Driven two-mode Jaynes–Cummings model: seventh level of a sector

A doublet (σz = ±1, σ₊ = σ₋† = |↑⟩⟨↓|) couples to untruncated oscillators a and b. In units of a's quantum,
H = a†a + 0.5b†b + 2.5σz + 0.3(abσ₊ + a†b†σ₋) + 0.25(σ₊ + σ₋).
Enclose the seventh-lowest eigenvalue E among the states that H connects to |0,0,↓⟩ (no quanta in a, none in b).

Bounds are rounded outwards (lower ones down, upper ones up). Gaps and percentage errors come from the printed numbers.

abσ₊ annihilates |0,0,↓⟩, and σ₊ and a†b†σ₋ alternately generate |0,0,↓⟩, |0,0,↑⟩, |1,1,↓⟩, |1,1,↑⟩, |2,2,↓⟩, …. In this chain d(n) = ⟨n|H|n⟩ and β(n) = ⟨n−1|H|n⟩², counting sites from 0.
|j,j,↓⟩: d(2j) = j + 0.5j − 2.5 = 1.5j − 2.5, β(2j) = 0.09j².
|j,j,↑⟩: d(2j+1) = j + 0.5j + 2.5 = 1.5j + 2.5, β(2j+1) = 0.0625.
Thus d = −2.5, 2.5, −1, 4, 0.5, 5.5, 2, 7, … and β = 0, 0.0625, 0.09, 0.0625, 0.36, 0.0625, 0.81, 0.0625, ….

For any weight q > 0, a link can lower the energy by at most qψ(n)² + (β/q)ψ(n−1)², by a completed square. So H ≥ diag R, with R(n) = d(n) − q(n) − β(n+1)/q(n+1) and q(0) = 0. For the tail, q(2j) = 0.16j and q(2j+1) = 1.25 give
R(2j) = 1.5j − 2.5 − 0.16j − 0.05 = 1.34j − 2.55,
R(2j+1) = 1.5j + 2.5 − 1.25 − 0.5625(j+1) = 0.9375j + 0.6875.
Beyond site 9, R(n) ≥ R(10) = 4.15 ≥ x = 4.11, so there the pivots of H − x, eliminated inwards by p(n) = d(n) − x − β(n+1)/p(n+1), are at least q(n). From q(10) = 0.8, rounding down:
p(9): 4.39 − 2.25/0.8 → 1.577
p(8): −0.61 − 0.0625/1.577 → −0.65
p(7): 2.89 + 1.44/0.65 → 5.105
p(6): −2.11 − 0.0625/5.105 → −2.123
p(5): 1.39 + 0.81/2.123 → 1.771
p(4): −3.61 − 0.0625/1.771 → −3.646
p(3): −0.11 + 0.36/3.646 → −0.012
p(2): −5.11 + 0.0625/0.012 → 0.098
p(1): −1.61 − 0.09/0.098 → −2.529
p(0): −6.61 + 0.0625/2.529 → −6.586
With six negative pivots, Sylvester's law of inertia allows at most six levels below x, so E ≥ 4.11.

Cutting the chain after site 9 can only raise each level (Ritz). At x = 4.112, rounding up:
p(9): 4.388 → 4.388
p(8): −0.612 − 0.0625/4.388 → −0.626
p(7): 2.888 + 1.44/0.626 → 5.189
p(6): −2.112 − 0.0625/5.189 → −2.124
p(5): 1.388 + 0.81/2.124 → 1.77
p(4): −3.612 − 0.0625/1.77 → −3.647
p(3): −0.112 + 0.36/3.647 → −0.013
p(2): −5.112 + 0.0625/0.013 → −0.304
p(1): −1.612 + 0.09/0.304 → −1.315
p(0): −6.612 + 0.0625/1.315 → −6.564
Seven are negative, so E < 4.112.

Likewise, with more digits and enough sites to converge, for levels 1 to 8:
level | uncoupled | lower | upper
1 | −2.5 | −2.5127 | −2.5126
2 | −1 | −1.0382 | −1.0381
3 | 0.5 | 0.3879 | 0.3880
4 | 2 | 1.7710 | 1.7711
5 | 2.5 | 2.5375 | 2.5376
6 | 3.5 | 3.1181 | 3.1182
7 | 4 | 4.1110 | 4.1111
8 | 5 | 4.4362 | 4.4363
Levels 7 and 8 stay at least 0.325 apart.

Levels 6 to 8 have the mean spacing D ≈ 0.659. Each row is a separate certificate, whose pivots keep more digits than the worked ones.
last site kept | lower (pivots) | upper (chain cut there) | gap/D | time
6 | 2.81 (tail) | 5.73 | 4.4 | 3 ms
7 | 2.81 (tail) | 5.73 | 4.4 | 2 ms
8 | 4.111091881 | 4.111091922 | 6.2e-8 | 4 ms
9 | 4.111091889 | 4.111091910 | 3.2e-8 | 3 ms
(tail): set by the least R further out.

The uncertified eigenvector's largest weights are 97.1% on |1,1,↑⟩ and 2.6% on |2,2,↓⟩, with ⟨a†a⟩ ≈ 1.03, ⟨b†b⟩ ≈ 1.03 and ⟨σz⟩ ≈ 0.943. Second-order perturbation theory about site 3 gives 4 + 0.0625/5 + 0.36/3.5 ≈ 4.1154, which is too high by 0.65% of D.